Consistent marginals for the spin-3/2 XY chain with single-ion anisotropy

Each site n ∈ ℤ has a spin Sₙ of length 3/2 (ħ = 1), and

H = Σₙ [SˣₙSˣₙ₊₁ + 0.5 SʸₙSʸₙ₊₁ + (Sᶻₙ)²].

Bound the ground-state energy per site, e, by requiring a cluster's density matrix to look translation invariant.

Gaps and percentages come from the printed, rounded numbers, unless stated otherwise.

On S₁S₂S₃, sharing each term equally among its copies gives

K = (1/2) (Sˣ₁Sˣ₂ + Sˣ₂Sˣ₃) + (1/4) (Sʸ₁Sʸ₂ + Sʸ₂Sʸ₃) + (1/3) [(Sᶻ₁)² + (Sᶻ₂)² + (Sᶻ₃)²],

whose translates add up to H. The sectors of K begin at −1.67204 for even parity of the number of steps down from all spins up and −1.67204 for odd. So e ≥ −1.6721 (bounds are verified and rounded outwards). Averaged over translations, the true state has the same reduced density matrix (marginal) on S₁S₂ and S₂S₃, and minimizing ⟨K⟩ under that condition raises the bound to −1.6530. To see what matters, each row below requires one more operator to have the same mean on all its copies in the cluster. Each was picked for its gain and simplicity, from up to 13 tried at that step. Any last rows that gained almost nothing are left out.

operator | copies' means in the previous optimal density matrix | e ≥ | part of the full gain so far | lost if only this row is dropped (from unrounded values)
(Sᶻₙ)² | 0.49, 0.59, 0.49 | −1.6626 | 50% | under 0.1%
(Sˣₙ)² | 2.181, 2.156, 2.181 | −1.6552 | 88% | 24%
(Sᶻₙ)²(Sˣₙ₊₁)² | 1.159, 1.166 | −1.6549 | 90% | 1%
(Sˣₙ)²(Sᶻₙ₊₁)² | 1.168, 1.158 | −1.6541 | 94% | 1%
Sᶻₙ(Sᶻₙ₊₁)³ | −0.136, −0.141 | −1.6541 | 94% | 0.7%
(Sᶻₙ)³Sᶻₙ₊₁ | −0.142, −0.134 | −1.6540 | 95% | 0.7%

The multipliers of these conditions add terms that cancel between translates. Rounded, they give the certificate

K′ = 0.5 Sˣ₁Sˣ₂ + 0.5 Sˣ₂Sˣ₃ + 0.25 Sʸ₁Sʸ₂ + 0.25 Sʸ₂Sʸ₃ + 0.35 (Sᶻ₁)² + 0.3 (Sᶻ₂)² + 0.35 (Sᶻ₃)² + 0.25 (Sˣ₁)² − 0.5 (Sˣ₂)² + 0.25 (Sˣ₃)² − 0.1 (Sᶻ₁)²(Sˣ₂)² + 0.1 (Sᶻ₂)²(Sˣ₃)² + 0.1 (Sˣ₁)²(Sᶻ₂)² − 0.1 (Sˣ₂)²(Sᶻ₃)² + 0.05 Sᶻ₁(Sᶻ₂)³ − 0.05 Sᶻ₂(Sᶻ₃)³ − 0.05 (Sᶻ₁)³Sᶻ₂ + 0.05 (Sᶻ₂)³Sᶻ₃.

The sectors of K′ begin at −1.6542 for even parity and −1.6542 for odd. So e ≥ −1.6542. The last row's −1.6540 uses the multipliers before rounding, and the full −1.6530 uses all the conditions, in separate certificates.

Matrix-product states of bond dimension χ give e ≤ −1.6431 (χ = 2) and −1.6445 (χ = 4 to 32). The best product state found has −1.6064, so the correlation energy is about 0.0381. The table's three lower bounds impose no condition, equal means for the terms of H, and equal marginals. The gap from the third to −1.6445 is given relative to the correlation energy.

cluster | states | no condition | terms of H | marginals | gap | time
S₁S₂ | 16 | −1.764 | −1.764 | −1.764 | 314% | 0.4 s
S₁S₂S₃ | 64 | −1.6721 | −1.6626 | −1.6530 | 22% | 0.03 s
S₁…S₄ | 256 | −1.668 | −1.6494 | −1.6475 | 7.9% | 0.8 s

Hence −1.6475 ≤ e ≤ −1.6445. The lower bound comes from the marginals on S₁…S₄, by a separate certificate that is not printed. On S₁…S₄, operators outside H close 39% of the gap left at −1.6494.

uncertified mean | optimum on 3 spins | on 4 | trial state
SˣₙSˣₙ₊₁ | −2.084 | −2.097 | −2.109
SʸₙSʸₙ₊₁ | −0.219 | −0.184 | −0.160
(Sᶻₙ)² | 0.540 | 0.541 | 0.545
(Sˣₙ)² | 2.172 | 2.181 | 2.189
(Sᶻₙ)²(Sˣₙ₊₁)² | 1.169 | 1.177 | 1.187
(Sˣₙ)²(Sᶻₙ₊₁)² | 1.169 | 1.177 | 1.187
Sᶻₙ(Sᶻₙ₊₁)³ | −0.138 | −0.125 | −0.120
(Sᶻₙ)³Sᶻₙ₊₁ | −0.138 | −0.125 | −0.120

The optimum has entropy 1.00 bits on S₁S₂S₃ but 1.14 on S₁S₂, a drop that no translation-invariant state can have. On S₁…S₄ the drop is 1.1 bits.

With coefficient g on O = (Sᶻₙ)², equal marginals within S₁S₂S₃ and freshly optimized trial states with χ ≤ 16 give:

g | e ≥ | e ≤ | product state | gap | ⟨O⟩ at the optimum | in the trial state
0.25 | −2.1076 | −2.1017 | −2.0700 | 19% | 0.681 | 0.683
0.5 | −1.9441 | −1.9376 | −1.9038 | 19% | 0.628 | 0.631
1 | −1.6530 | −1.6445 | −1.6064 | 22% | 0.540 | 0.545
1.5 | −1.402 | −1.389 | −1.347 | 31% | 0.471 | 0.479
2 | −1.179 | −1.163 | −1.116 | 34% | 0.421 | 0.429